The first heavy-hole miniband of a Ge/SiGe superlattice with eight layers in 28.7 nm

At zero in-plane momentum, a heavy hole's envelope u(z) has H = −(d/dz) p (d/dz) + V, with p = (38.1/m) meV nm² for a relative mass m. These model layers repeat without end:

layer | material | d (nm) | V (meV) | m
1 | Si0.3Ge0.7 | 1.5 | 210 | 0.22
2 | Ge | 4 | 0 | 0.2
3 | Si0.3Ge0.7 | 1.2 | 210 | 0.22
4 | Ge | 6 | 0 | 0.2
5 | Si0.3Ge0.7 | 1 | 210 | 0.22
6 | Ge | 6 | 0 | 0.2
7 | Si0.3Ge0.7 | 2 | 210 | 0.22
8 | Ge | 7 | 0 | 0.2

Enclose miniband 1 for all Bloch vectors, in meV.

All bounds are rounded outwards (lower ones down, upper ones up). Widths, gaps and percentages come from the printed bounds.

A free (Neumann) cut lets u jump, so it can only lower the levels. A hard (Dirichlet) one forces u = 0, and can only raise them. Neither leaves any dependence on the Bloch vector. Cutting all eight interfaces leaves boxes with levels V + p(jπ/d)², from j = 0 if free and j = 1 if hard. Here p ≈ 173.2, 190.5, 173.2, 190.5, 173.2, 190.5, 173.2, 190.5 and pπ²/d² ≈ 760, 118, 1187, 52.2, 1709, 52.2, 427, 38.4. Rounded outwards, the free levels start 0, 0 and the hard ones 39, 53.

Cutting through the middles of layers 1, 3, 5 and 7 leaves four wells.

between layers | lowest free levels ≥ | lowest hard levels ≤
1 and 3 | 36.80 | 68.06
3 and 5 | 20.43 | 37.53
5 and 7 | 22.39 | 35.26
7 and 1 | 19.79, 77.97 | 26.15, 104.43

Sorted, these put miniband 1 in [19.79, 26.15] and miniband 2 above 20.43, which doesn't separate them.

Each level is certified by a count. A layer's solution with end values u and w gives ⟨H − E⟩ = a(u² + w²) − 2buw, where q = √(|E − V|/p), a = pq cot qd and b = pq/sin qd (hyperbolic if E < V). Adding these forms gives an exact Schur complement, a cyclic matrix in which neighbouring interfaces couple by −b (the last by +b if u is antiperiodic). So the levels below E number Σ ⌊qd/π⌋, over layers with E > V, plus that matrix's negative pivots (Wittrick–Williams).

By Floquet theory the bottom of miniband 1 is the first periodic level. At E = 21.66, with p and q unrounded in the later columns:

layer | E − V | q | qd | a | b
1 | −188.34 | 1.0428 | 1.564 | 197.140 | 79.039
2 | 21.66 | 0.3372 | 1.349 | 14.500 | 65.852
3 | −188.34 | 1.0428 | 1.251 | 212.803 | 112.553
4 | 21.66 | 0.3372 | 2.023 | −31.218 | 71.420
5 | −188.34 | 1.0428 | 1.043 | 231.835 | 145.364
6 | 21.66 | 0.3372 | 2.023 | −31.218 | 71.420
7 | −188.34 | 1.0428 | 2.086 | 186.263 | 45.572
8 | 21.66 | 0.3372 | 2.360 | −64.774 | 91.225

From the interface before layer 1, the diagonal is 132.366, 211.640, 227.303, 181.585, 200.617, 200.617, 155.045, 121.489 and the corner entry −91.225. These rounded entries have pivots 132, 164, 201, 119, 158, 66.5, 78.4, 0.25, of the same signs as the exact ones, so the count is 0 + 0 = 0 and the bottom is above 21.66.

The top of miniband 1 is the first antiperiodic level. At E = 22.13:

layer | E − V | q | qd | a | b
1 | −187.87 | 1.0415 | 1.562 | 196.962 | 79.109
2 | 22.13 | 0.3408 | 1.363 | 13.667 | 66.352
3 | −187.87 | 1.0415 | 1.250 | 212.647 | 112.620
4 | 22.13 | 0.3408 | 2.045 | −33.326 | 72.982
5 | −187.87 | 1.0415 | 1.042 | 231.698 | 145.425
6 | 22.13 | 0.3408 | 2.045 | −33.326 | 72.982
7 | −187.87 | 1.0415 | 2.083 | 186.060 | 45.638
8 | 22.13 | 0.3408 | 2.386 | −68.897 | 94.671

From the interface before layer 1, the diagonal is 128.065, 210.629, 226.314, 179.321, 198.372, 198.372, 152.734, 117.163 and the corner entry 94.671. These rounded entries have pivots 128, 162, 199, 116, 152, 59.5, 63.2, −0.10, of the same signs as the exact ones, so the count is 0 + 1 = 1 and the top is below 22.13.

Bisecting on the same count gives the levels for each choice of cut:

cut at | bottom ≥ | top ≤ | excess over the last row's width | time
every interface | 0 | 39 | 8305% | –
every barrier | 19.79 | 26.15 | 1271% | 0.3 s
middle of layer 1 only | 20.52 | 22.83 | 398% | 0.1 s on average
middle of layer 2 only | 21.646 | 22.200 | 19% | –
middle of layer 3 only | 21.270 | 22.136 | 87% | –
middle of layer 4 only | 21.240 | 22.210 | 109% | –
middle of layer 5 only | 21.647 | 22.296 | 40% | –
middle of layer 6 only | 21.28 | 22.43 | 148% | –
middle of layer 7 only | 21.31 | 23.24 | 316% | –
middle of layer 8 only | 21.66 | 23.14 | 219% | –
no cut | 21.664 | 22.128 | – | 0.1 s

The free cut in layer 1 loses about 1.1 at the bottom. Adding γu² just after it and subtracting γu² just before it changes nothing in the uncut crystal, but makes the bound 21.313 at γ = −45, 21.664 at γ = −89 and −36.734 at γ = −180 meV nm. These γ are chosen from the uncut crystal's edge state, as about half, once and twice its p(du/dz)/u ≈ −89.2 there.

With no cut, the bottom is also at most 21.665 and the top at least 22.127, so the width lies in [0.462, 0.464]. Miniband 2 starts in [23.308, 23.309], so the gap above lies in [1.180, 1.182].